Sharing out the kinetic energy in BeH₂⁵⁺ as an evenly spaced chain

Nuclei 1–3, of charges 1, 1, 4, are fixed on the z axis at 0, 0.6 and 1.2. An electron in ℝ³, at distances r₁, r₂, r₃ from them, has H = −½Δ − 1/r₁ − 1/r₂ − 4/r₃ in atomic units. How well do fragments of fewer than 3 nuclei bound its ground energy E from below?

Bounds are rounded outwards (lower ones down, upper ones up). Gaps, and the percentages of them closed, come from the printed bounds.

The point group is C∞v, and no two sites are equivalent. The distances are
site | to 1 | to 2 | to 3
1 | 0 | 0.6 | 1.2
2 | 0.6 | 0 | 0.6
3 | 1.2 | 0.6 | 0

If H is an average of Hamiltonians with charges on fewer sites, E is at least the average of their ground energies, since H's ground state is a trial state for each of these fragments. Single atoms do best with charge 6 each and the weights 1/6, 1/6 and 2/3, which gives E ≥ −18. For more sites, a search with linear programs picks weights, and charges in steps of 0.5. Pairs are certified in spheroidal coordinates.

With nearest-neighbour pairs:
−½Δ − 5/r₁ − 1/r₂ (sites 0.6 apart) ≥ −14.179, weight 1/5
−½Δ − 1/r₂ − 5/r₃ (sites 0.6 apart) ≥ −14.179, weight 4/5
The charges add up: (1/5)(5) = 1 on {1}; (1/5)(1) + (4/5)(1) = 1 on {2}; (4/5)(5) = 4 on {3}. So E ≥ −(1/5)(14.179) − (4/5)(14.179) ≥ −14.179.

With all pairs:
−½Δ − 3/r₁ − 4/r₃ (sites 1.2 apart) ≥ −10.571, weight 1/3
−½Δ − 1.5/r₂ − 4/r₃ (sites 0.6 apart) ≥ −10.559, weight 2/3
The charges add up: (1/3)(3) = 1 on {1}; (2/3)(1.5) = 1 on {2}; (1/3)(4) + (2/3)(4) = 4 on {3}. So E ≥ −(1/3)(10.571) − (2/3)(10.559) ≥ −10.563.

All 3 nuclei together, with 20 Sturmian shells each, give −10.550 ≤ E ≤ −10.536 in 0.6 s. Gaps are measured from −10.536.
fragments | site sets tried | lower | gap/(−E) | previous gap closed | added time
atoms | 3 | −18 | 71% | – | –
nearest-neighbour pairs | 2 | −14.179 | 35% | 51% | 0.2 s
all pairs | 3 | −10.563 | 0.26% | 99% | 0.1 s

By weight, the chosen pairs are 0.800 apart, against 0.800 over all 3 pairs. Searching again without one pair takes −10.563 to −14.179 for {1,3} and −13.337 for {2,3}. The pair bound lets each fragment choose its own state, with these uncertified moments:
state | ⟨−½Δ⟩ | ⟨1/r⟩ at 1 | ⟨1/r⟩ at 2 | ⟨1/r⟩ at 3
{1,3}, charges 3, 4 | 7.73 | 0.912 | – | 3.89
{2,3}, charges 1.5, 4 | 8.13 | – | 1.81 | 3.99
all 3 | 8.0 | 0.880 | 1.77 | 3.98